Squares of differential operators for a quartic dispersion

(a) On the line, with p = −i d/dx, let H = p⁴ − 4p² + 2x⁴ − 3x². Enclose E₀, the infimum of ⟨H⟩.
(b) As in (a), with H = p⁴ − 4p² + 3x⁴ − 3x².
(c) As in (a), with H = p⁴ − 4p² + 6x⁴ − 3x².

Bounds are rounded outwards (lower ones down, upper ones up). Gaps and percentages come from the rounded numbers as printed.

(a) H is real, so take ψ real. Products are reduced by parts: ∫fψψ′ = −½∫f′ψ², ∫fψ′ψ″ = −½∫f′ψ′² and ∫fψψ″ = ∫(½f″ψ² − fψ′²).

The squares
  ‖ψ″ + 2ψ‖² = ⟨p⁴ − 4p² + 4⟩
  2‖x²ψ − (3/4)ψ‖² = ⟨2x⁴ − 3x² + 9/8⟩
add up to ⟨H + 41/8⟩, so E₀ ≥ −41/8 = −5.125.

Mixing xψ′ into the squares does better:
  ‖ψ″ + (7/5)x²ψ + (33/20)xψ′ + (13/10)ψ‖² = ⟨p⁴ − (31/400)px²p − (17/4)p² + (49/25)x⁴ − (329/100)x² + 469/200⟩
  (1/25)‖x²ψ + xψ′ − (1/2)ψ‖² = ⟨(1/25)px²p + (1/25)x⁴ − (4/25)x² + 3/100⟩
  (3/80)‖xψ′ + (2/3)ψ‖² = ⟨(3/80)px²p − 1/120⟩
  (1/4)‖ψ′ + (6/5)xψ‖² = ⟨(1/4)p² + (9/25)x² − 3/10⟩
  (9/100)‖xψ‖² = ⟨(9/100)x²⟩
These add up to ⟨H + 31/15⟩, so E₀ ≥ −31/15 > −2.067.

The state e^(−3x²/4) has ⟨p⁴⟩ = 27/16, ⟨p²⟩ = 3/4, ⟨x⁴⟩ = 1/3 and ⟨x²⟩ = 1/3, so E₀ ≤ 27/16 − 3 + 2/3 − 1 = −79/48 < −1.645.

The state (1 − x²/4)e^(−x²/2) has ⟨p⁴⟩ = 131/68, ⟨p²⟩ = 29/34, ⟨x⁴⟩ = 19/68 and ⟨x²⟩ = 31/102, so E₀ ≤ 131/68 − 58/17 + 19/34 − 31/34 = −125/68 < −1.838.

So −2.067 ≤ E₀ ≤ −1.838, a gap of 7.2% of the height above the least value of H's Weyl symbol (3.19). Numerically (uncertified) E₀ ≈ −1.9382. On the same scale the lower bounds −5.125 and −2.067 miss it by 100% and 4.0%, and the upper bounds −1.645 and −1.838 by 9.2% and 3.1%.

(b) The squares
  ‖ψ″ + 2ψ‖² = ⟨p⁴ − 4p² + 4⟩
  3‖x²ψ − (1/2)ψ‖² = ⟨3x⁴ − 3x² + 3/4⟩
add up to ⟨H + 19/4⟩, so E₀ ≥ −19/4 = −4.75.

Mixing xψ′ into the squares does better:
  ‖ψ″ + (43/25)x²ψ + (46/25)xψ′ + (7/5)ψ‖² = ⟨p⁴ − (34/625)px²p − (116/25)p² + (1849/625)x⁴ − (2924/625)x² + 353/125⟩
  (26/625)‖x²ψ + (11/13)xψ′ − (5/26)ψ‖² = ⟨(242/8125)px²p + (26/625)x⁴ − (76/625)x² + 27/3250⟩
  (8/325)‖xψ′ − (3/8)ψ‖² = ⟨(8/325)px²p + 33/2600⟩
  (16/25)‖ψ′ + (13/8)xψ‖² = ⟨(16/25)p² + (169/100)x² − 26/25⟩
  (11/100)‖xψ‖² = ⟨(11/100)x²⟩
These add up to ⟨H + 361/200⟩, so E₀ ≥ −361/200 = −1.805.

The state e^(−3x²/4) has ⟨p⁴⟩ = 27/16, ⟨p²⟩ = 3/4, ⟨x⁴⟩ = 1/3 and ⟨x²⟩ = 1/3, so E₀ ≤ 27/16 − 3 + 1 − 1 = −21/16 < −1.312.

The state (1 − x²/4)e^(−x²/2) has ⟨p⁴⟩ = 131/68, ⟨p²⟩ = 29/34, ⟨x⁴⟩ = 19/68 and ⟨x²⟩ = 31/102, so E₀ ≤ 131/68 − 58/17 + 57/68 − 31/34 = −53/34 < −1.558.

So −1.805 ≤ E₀ ≤ −1.558, a gap of 8.0% of the height above the least value of H's Weyl symbol (3.09). Numerically (uncertified) E₀ ≈ −1.6625. On the same scale the lower bounds −4.750 and −1.805 miss it by 100% and 4.6%, and the upper bounds −1.312 and −1.558 by 11% and 3.4%.

(c) The squares
  ‖ψ″ + 2ψ‖² = ⟨p⁴ − 4p² + 4⟩
  6‖x²ψ − (1/4)ψ‖² = ⟨6x⁴ − 3x² + 3/8⟩
add up to ⟨H + 35/8⟩, so E₀ ≥ −35/8 > −4.38.

Mixing xψ′ into the squares does better:
  ‖ψ″ + (39/16)x²ψ + (35/16)xψ′ + (25/16)ψ‖² = ⟨p⁴ − (23/256)px²p − (85/16)p² + (1521/256)x⁴ − (2145/256)x² + 499/128⟩
  (15/256)‖x²ψ + (11/15)xψ′ − ψ‖² = ⟨(121/3840)px²p + (15/256)x⁴ − (63/256)x² + 13/128⟩
  (7/120)‖xψ′‖² = ⟨(7/120)px²p⟩
  (21/16)‖ψ′ + (43/21)xψ‖² = ⟨(21/16)p² + (1849/336)x² − 43/16⟩
  (41/336)‖xψ‖² = ⟨(41/336)x²⟩
These add up to ⟨H + 21/16⟩, so E₀ ≥ −21/16 > −1.32.

The state e^(−x²) has ⟨p⁴⟩ = 3, ⟨p²⟩ = 1, ⟨x⁴⟩ = 3/16 and ⟨x²⟩ = 1/4, so E₀ ≤ 3 − 4 + 9/8 − 3/4 = −5/8 < −0.62.

The state (1 − x²/3)e^(−2x²/3) has ⟨p⁴⟩ = 524/153, ⟨p²⟩ = 58/51, ⟨x⁴⟩ = 171/1088 and ⟨x²⟩ = 31/136, so E₀ ≤ 524/153 − 232/51 + 513/544 − 93/136 = −4235/4896 < −0.86.

So −1.32 ≤ E₀ ≤ −0.86, a gap of 14% of the height above the least value of H's Weyl symbol (3.35). Numerically (uncertified) E₀ ≈ −1.030. On the same scale the lower bounds −4.38 and −1.32 miss it by 100% and 8.7%, and the upper bounds −0.62 and −0.86 by 12% and 5.1%.